Exactly solvable pieces for the spin-2 Heisenberg model on the square-octagon lattice, J = (1, −1)

Spins 2 sit on the infinite square-octagon lattice (4.8²). Its 2D cell has four sites (A1 to A4), and A4(0,−1) is A4 shifted by (0,−1) cells. Each cell's six bonds form two symmetry classes:
class 1, J₁ = 1: A1–A2, A1–A3, A2–A4, A3–A4 (making squares)
class 2, J₂ = −1: A1–A4(0,−1), A2–A3(1,0) (making dimers)
H = Σ J Sᵢ·Sⱼ counts each bond once, with ħ = 1. Bound the ground-state energy per site, e.

Decimal bounds are rounded outwards (lower ones down, upper ones up). Gaps and percentages come from the printed numbers.

Let cₖ be the mean of ⟨S·S⟩ over class k. The classes have 1 and 1/2 bonds per site, so e = c₁ − (1/2)c₂. An operator inequality on a small piece, averaged over its symmetry copies, constrains c₁ and c₂ in any state. Minimizing e under such constraints gives a lower bound. A piece's sites are numbered as listed, and a sum of spins shares its letter with its quantum number.

Single bonds allow −6 ≤ c₁, c₂ ≤ 4, so e ≥ −8, with the optimum c = (−6, 4).

Stars.
(a) On the two-arm star {A1, A2, A3}, K = S₂+S₃ and T = S₁+K give S₁·K = (1/2)T(T+1) − (1/2)K(K+1) − 3, with minimum −10 at (K, T) = (4, 2) (next −8 at (3, 1), then −7 at (4, 3)). Its two bonds of class 1 give 2c₁ ≥ −10, which the last optimum's −12 violates.
By c₂ ≤ 4 and (a), e = (1/2)(−c₂) + (1/2)(2c₁) ≥ −2 − 5 = −7, now at c = (−5, 4).

Complete multipartite pieces.
(b) On the square {A1, A4, A2, A3} (opposite corners first), K = S₁+S₂, L = S₃+S₄ and T = K+L give K·L = (1/2)T(T+1) − (1/2)L(L+1) − (1/2)K(K+1), with minimum −20 at (K, L, T) = (4, 4, 0) (next −19 at (4, 4, 1)). Its four bonds of class 1 give 4c₁ ≥ −20, which the last optimum's −20 just meets.
They gain nothing, as c = (−5, 4) still satisfies the one inequality kept for these pieces.

Trial states give upper bounds.
Put A2 and A3 down and A1 and A4 up in every cell. Then 4 of 4 and 0 of 2 bonds are antiparallel, so c = (−4, 4) and e ≤ −6.
On each antiparallel bond, with i up and j down, now apply exp(−2iθ SˣᵢSʸⱼ), and write s = sin θ, u = cos θ. These gates commute, and a partner of spin S shortens a site's mean spin by u^(2S). Summing 2S over a site's partners gives m = 8. With g = uᵐ⁻¹, a gated bond's ⟨S·S⟩ is multiplied by gᵢgⱼ + s(gᵢ + gⱼ), and any other's by u^(2S) for each partner that its ends don't share:
  c₁ = −4u¹⁴ − 8su⁷
  c₂ = 4u¹⁶
At s = 0.09, c ≈ (−4.4784, 3.7480) and e ≤ −6.3524.
Or isolate the square {A1, A4, A2, A3}, repeated in every cell. Rotation-averaged ground states make all other bonds vanish. On {A1, A4, A2, A3}, the levels are those of (b). So e ≤ (−20)/4 = −5.

Each row keeps the pieces above it, except in the last column. Gaps run from the exact fractions above to the −6.3524 of the gated state, relative to its magnitude.
pieces added | inequalities kept for these pieces (the strongest for each left side) | e ≥ | gap | e ≥ from these and single bonds
single bonds | 4 | −8.0000 | 26% | −8.0000
stars | 3 | −7.0000 | 10% | −7.0000
complete multipartite pieces | 1 | −7.0000 | 10% | −7.0000
The last column also rests on:
  for complete multipartite pieces, e = (1/2)(−c₂) + (1/4)(4c₁) ≥ −2 − 5 = −7
Of the inequalities kept in all rows together, two aren't printed above, as no bound in the table needs them.

So −7.0000 ≤ e ≤ −6.3524. The gated state leaves slack 0.2520 in c₂ ≤ 4 and 1.0432 in (a). Multiplied by 1/2 and 1/2, that is 19% and 81% of the gap of 0.6476. With e ≤ −6.3524, the inequalities above force −5.000 ≤ c₁ ≤ −4.352; c₂ ≥ 2.704. Separable pairs have c₁ ≥ −4, so there are entangled bonds in class 1.